Driven two-mode Jaynes–Cummings model: lowest level of a sector

A doublet (σz = ±1, σ₊ = σ₋† = |↑⟩⟨↓|) couples to untruncated oscillators a and b. In units of a's quantum,
H = a†a + b†b + 1.5σz + 0.6(abσ₊ + a†b†σ₋) + (σ₊ + σ₋).
Enclose the lowest energy E among the states that H connects to |0,1,↓⟩ (no quanta in a, one in b).

Bounds are rounded outwards (lower ones down, upper ones up). Gaps, misses and percentage errors come from the printed numbers.

abσ₊ annihilates |0,1,↓⟩, and σ₊ and a†b†σ₋ alternately generate |0,1,↓⟩, |0,1,↑⟩, |1,2,↓⟩, |1,2,↑⟩, |2,3,↓⟩, …. In this chain d(n) = ⟨n|H|n⟩ and β(n) = ⟨n−1|H|n⟩², counting sites from 0.
|j,j+1,↓⟩: d(2j) = j + (j+1) − 1.5 = 2j − 0.5, β(2j) = 0.36j(j+1).
|j,j+1,↑⟩: d(2j+1) = j + (j+1) + 1.5 = 2j + 2.5, β(2j+1) = 1.
Thus d = −0.5, 2.5, 1.5, 4.5, 3.5, 6.5, 5.5, 8.5, … and β = 0, 1, 0.72, 1, 2.16, 1, 4.32, 1, ….

For any weight q > 0, a link can lower the energy by at most qψ(n)² + (β/q)ψ(n−1)², by a completed square. So H ≥ diag R, with R(n) = d(n) − q(n) − β(n+1)/q(n+1) and q(0) = 0. The weights q(2j) = j+1 and q(2j+1) = 2.5 give, for n ≥ 1,
R(2j) = 2j − 0.5 − (j+1) − 0.4 = j − 1.9,
R(2j+1) = 2j + 2.5 − 2.5 − 0.36(j+1) = 1.64j − 0.36.
So R = −0.9, −0.36, −0.9, 1.28, 0.1, … and E ≥ R(0) = −0.9.

Now keep sites 0 to 4 exact. For the tail, q(2j) = 1.25(j+1) and q(2j+1) = 4 give, for n ≥ 1,
R(2j) = 2j − 0.5 − 1.25(j+1) − 0.25 = 0.75j − 2,
R(2j+1) = 2j + 2.5 − 4 − 0.288(j+1) = 1.712j − 1.788.
Beyond site 4, R(n) ≥ R(6) = 0.25 ≥ x = −0.835, so there the pivots of H − x, eliminated inwards by p(n) = d(n) − x − β(n+1)/p(n+1), are at least q(n). From q(5) = 4, rounding down:
p(4): 4.335 − 1/4 → 4.085
p(3): 5.335 − 2.16/4.085 → 4.806
p(2): 2.335 − 1/4.806 → 2.126
p(1): 3.335 − 0.72/2.126 → 2.996
p(0): 0.335 − 1/2.996 → 0.001
All are positive, so E ≥ −0.835. The state ψ = (50, −17, 7, −1) has Σψ² = 2839 and Σdψ² = −1250 + 722.5 + 73.5 + 4.5 = −449.5, and the links subtract 2(850√1 + 119√0.72 + 7√1) ≥ 1915.9, so ⟨H⟩ ≤ (−449.5 − 1915.9)/2839 ≤ −0.833.

The coupling lowers the level by S = d(0) − E ≈ 0.334. Each row is a separate certificate, whose pivots keep more digits than the worked ones.
last site kept | lower (pivots) | upper (chain cut there) | gap/S | time
1 | −1.25 (tail) | −0.80 | 1.3 | 3 ms
2 | −0.8346 | −0.8309 | 0.011 | 2 ms
3 | −0.83391 | −0.83355 | 0.0011 | 3 ms
4 | −0.833872 | −0.833850 | 6.6e-5 | 3 ms
5 | −0.8338630 | −0.8338614 | 4.8e-6 | 2 ms
6 | −0.833862633 | −0.833862579 | 1.6e-7 | 3 ms
(tail): set by the least R further out.

The bound −0.9 misses by 20% of S, of which 83% is ⟨R⟩ − R(0) and 17% the dropped squares. Uncertified, ⟨a†a⟩ ≈ 0.0166, ⟨b†b⟩ ≈ 1.02 and ⟨σz⟩ ≈ −0.801.

Second-order perturbation theory about site 0 gives −0.5 − 1/3 ≈ −0.83333, which is too high by 0.16% of S. Fourth order adds (1/3²)(1/3 − 0.72/2) ≈ −0.00296, and the sum, −0.83629, is too low by 0.73% of S.

With the couplings scaled by λ, new round weights, and the miss and S taken from each row's upper bound:
λ | bound from the least R | E | its miss/S
0.25 | −0.52500 | [−0.52085, −0.52084] | 20%
0.5 | −0.6000 | [−0.5835, −0.5834] | 20%
1.5 | −1.3100 | [−1.2436, −1.2435] | 8.9%
2 | −2.100 | [−1.795, −1.794] | 24%
3 | −4.300 | [−3.342, −3.341] | 34%